Entropy of ternary arrays with restricted plaquette sums

Each site of the infinite square lattice holds 0, 1 or 2, and every 2×2 block must sum to 3 or 4. All such arrays have weight 1. Bound κ = lim Z^(1/N), where Z sums these weights on a rectangle of N sites with free boundaries. The entropy per site is ln κ.

Bounds are rounded outwards (lower ones down, upper ones up), and the gaps between them come from the printed numbers.

Let λₙ and μₙ be the growth factors of Z per row on an open strip and on a cylinder, with rows of n sites. Building Z column by column instead uses a matrix S that is symmetric, because the weights are mirror symmetric. Rayleigh's principle for S, with half of a strip as trial vector, gives κ^(n−m) ≥ λₙ/λₘ for odd m < n, and tr Sⁿ gives κⁿ ≤ μₙ for even n (Calkin–Wilf).

Each growth factor is the top eigenvalue of a transfer matrix T. Rows equivalent under spatial symmetry form one class, as do those joined by a slash, which continue alike. Entry (i, j) sums the weights of all rows of class j that can follow one of class i. Rows that are forbidden, or that nothing can follow, are left out.

Strip of 1, on 0, 1, 2: T = [1 1 1; 1 1 1; 1 1 1], so λ₁ = 3.
Strip of 2, on 00, 01, 02/11, 12, 22: T = [0 0 0 2 1; 0 0 3 2 0; 0 2 3 0 0; 1 2 0 0 0; 1 0 0 0 0] maps (14, 65, 80, 31, 3) to (65, 302, 370, 144, 14), so 370/80 ≤ λ₂ ≤ 14/3. Numerically, λ₂ ≈ 4.6325. Closing it changes nothing, so μ₂ = λ₂.
Strip of 3, on 000, 001, 002, 010/101, 011/102, 012, 020/111/202, 021/112, 022, 121/212, 122, 222: T = [0 0 0 0 0 0 0 0 0 2 2 1; 0 0 0 0 0 0 0 2 1 2 1 0; 0 0 0 0 0 1 0 2 1 0 0 0; 0 0 0 0 0 0 3 4 0 2 0 0; 0 0 0 0 2 1 3 2 0 0 0 0; 0 0 1 0 2 1 0 0 0 0 0 0; 0 0 0 2 4 0 3 0 0 0 0 0; 0 1 1 2 2 0 0 0 0 0 0 0; 0 1 1 0 0 0 0 0 0 0 0 0; 1 2 0 2 0 0 0 0 0 0 0 0; 1 1 0 0 0 0 0 0 0 0 0 0; 1 0 0 0 0 0 0 0 0 0 0 0] maps (15, 37, 30, 134, 144, 49, 189, 83, 9, 48, 7, 2) to (112, 278, 224, 995, 1070, 367, 1411, 623, 67, 357, 52, 15), so 995/134 ≤ λ₃ ≤ 278/37. Numerically, λ₃ ≈ 7.4540.
Cylinder of 3, on 000, 001, 002, 011, 012, 022, 111, 112, 122, 222: T = [0 0 0 0 0 0 0 0 3 1; 0 0 0 0 0 1 0 2 1 0; 0 0 0 0 2 1 0 0 0 0; 0 0 0 0 2 0 1 1 0 0; 0 0 1 1 1 0 0 0 0 0; 0 1 1 0 0 0 0 0 0 0; 0 0 0 3 0 0 1 0 0 0; 0 2 0 1 0 0 0 0 0 0; 1 1 0 0 0 0 0 0 0 0; 1 0 0 0 0 0 0 0 0 0] maps (13, 30, 26, 52, 34, 17, 68, 34, 13, 4) to (43, 98, 85, 170, 112, 56, 224, 112, 43, 13), so 13/4 ≤ μ₃ ≤ 43/13. Numerically, μ₃ ≈ 3.2833.
Cylinder of 4, on 0000, 0001, 0002, 0011, 0012, 0022, 0101, 0102/0111, 0112, 0121, 0122, 0202/1111, 0212/1112, 0222, 1122, 1212, 1222, 2222: T = [0 0 0 0 0 0 0 0 0 0 0 0 0 0 0 2 4 1; 0 0 0 0 0 0 0 0 0 0 0 0 2 1 2 2 1 0; 0 0 0 0 0 0 0 0 0 1 2 0 2 1 0 0 0 0; 0 0 0 0 0 0 0 0 2 0 2 0 4 0 1 0 0 0; 0 0 0 0 1 1 0 0 2 1 1 0 0 0 0 0 0 0; 0 0 0 0 2 1 0 0 0 0 0 0 0 0 0 0 0 0; 0 0 0 0 0 0 0 0 0 0 0 3 8 0 0 2 0 0; 0 0 0 0 0 0 0 2 4 1 0 3 2 0 0 0 0 0; 0 0 0 1 2 0 0 4 2 0 0 0 0 0 0 0 0 0; 0 0 1 0 2 0 0 2 0 1 0 0 0 0 0 0 0 0; 0 0 1 1 1 0 0 0 0 0 0 0 0 0 0 0 0 0; 0 0 0 0 0 0 2 8 0 0 0 3 0 0 0 0 0 0; 0 1 1 2 0 0 2 2 0 0 0 0 0 0 0 0 0 0; 0 1 1 0 0 0 0 0 0 0 0 0 0 0 0 0 0 0; 0 2 0 1 0 0 0 0 0 0 0 0 0 0 0 0 0 0; 1 4 0 0 0 0 2 0 0 0 0 0 0 0 0 0 0 0; 1 1 0 0 0 0 0 0 0 0 0 0 0 0 0 0 0 0; 1 0 0 0 0 0 0 0 0 0 0 0 0 0 0 0 0 0], so μ₄ ≈ 9.8713.

Each eigenvalue lies between a Rayleigh quotient and the largest ratio (Tv)ᵢ/vᵢ of a positive vector (Collatz–Wielandt), and what follows uses those enclosures unrounded, or the exact values. The table takes the best m, and gives the least gap so far in ln κ over the entropy, Δ ≈ 0.50 per site.
n | m | κ ≥ | κ ≤ | gap/Δ | time
2 | 1 | 1.5441 | 2.1524 | 66% | <0.01 s
3 | 1 | 1.5762 | – | 62% | <0.01 s
4 | 3 | 1.6167 | 1.7726 | 18% | <0.01 s
5 | 3 | 1.6267 | – | 17% | <0.01 s
6 | 5 | 1.6369 | 1.6957 | 7.1% | 0.01 s
7 | 5 | 1.6413 | – | 6.5% | 0.01 s
8 | 7 | 1.6442 | 1.6701 | 3.1% | 0.1 s
9 | 7 | 1.6464 | – | 2.9% | 0.1 s
10 | 9 | 1.6471 | 1.6596 | 1.5% | 0.9 s
11 | 9 | 1.6483 | – | 1.4% | 1 s
12 | 9 | 1.6483 | 1.6548 | 0.79% | 18 s

Parity matters here: μ₃^(1/3) = 1.486 is below κ. The trial vector may also weight the states 0, 1, 2 along each side of the strip: (3, 4, 2) lifts √(λ₃/λ₁) from 1.5762 to 1.6143, and (2, 4, 1) lifts √(λ₅/λ₃) from 1.6267 to 1.6472.

Altogether 0.4997 ≤ ln κ ≤ 0.5037. With activities exp(∓0.2) for state 2, μ₁₂ gives κ ≤ 1.5980 and κ ≤ 1.7207. By convexity, with κ ≥ 1.6483, its share ρ of the sites obeys 0.154 ≤ ρ ≤ 0.215.